The saturation field of the spin-(½, 1) Heisenberg comb on a J₁–J₂ backbone

Each cell n ∈ ℤ has spins aₙ and bₙ of lengths ½ and 1 (ħ = 1), and

H = H₀ − h Sᶻ_total, with H₀ = Σₙ [aₙ·aₙ₊₁ + aₙ·bₙ + aₙ·aₙ₊₂].

Bracket h_sat, the least h at which the polarized state is a ground state.

Upper bounds are rounded up.

The polarized state has ⟨H₀⟩ = 2 × 1/4 + 1/2 = 1 per cell. A magnon (one spin lowered by a step) of momentum k costs an eigenvalue of h + T, where the Hermitian matrix T has

T_aa = −3 + cos k + cos 2k, T_bb = −0.5, T_ab = 0.5√2.

With u = cos k, det(h + T) = h² + 2u²h + uh − 4.5h − u² − 0.5u + 1.5. This is h(h − 1.5) at k = 0 and h² − 3.5h + 1 at k = π. Over all k, the largest root in h occurs at cos k = −1/4. Below it a magnon lowers the energy, so h_sat ≥ h₁ = (37 + √969)/16 ≈ 4.258048.

For each spin let ν = s − Sᶻ and β = S⁺/√(2s). Then, summing the quadratic form over sites, H = const + β†(h + T)β + V, with

V = Σₙ [ν(aₙ)ν(aₙ₊₁) + ν(aₙ)ν(bₙ) + ν(aₙ)ν(aₙ₊₂) + (h − 0.5) ν(bₙ)(ν(bₙ) − 1)/2].

Every part is nonnegative at h₁, so h_sat = h₁ exactly.

For comparison, H is the sum of the translates of

K = (1/2) (a₁·a₂ + a₂·a₃ + a₁·b₁ + a₂·b₂) + a₁·a₃ − h[(1/3) (aᶻ₁ + aᶻ₂ + aᶻ₃) + (1/2) (bᶻ₁ + bᶻ₂)],

whose polarized state lies below all its states with 1, 2, 3 and 4 magnons beyond h ≈ 4.855, 3.395, 1.992 and 1.407 respectively (no larger number needs more than the highest of these), so h_sat ≤ 4.855. Adding to K the best terms that cancel between translates gives 4.25805.

With coupling g on aₙ·aₙ₊₂, the cluster a₁…a₄ confirms each h₁ as h_sat to 0.00001:

g | h₁ | reached at
−1 | (7 + √33)/4 ≈ 3.1861 | k = π
0.25 | (7 + √33)/4 ≈ 3.1861 | k = π
0.5 | (15 + 3√17)/8 ≈ 3.4212 | cos k = −1/2
1.5 | (67 + √3313)/24 ≈ 5.1899 | cos k = −1/6
2 | (105 + 3√937)/32 ≈ 6.1510 | cos k = −1/8
3 | 8.1074 | cos k = −1/12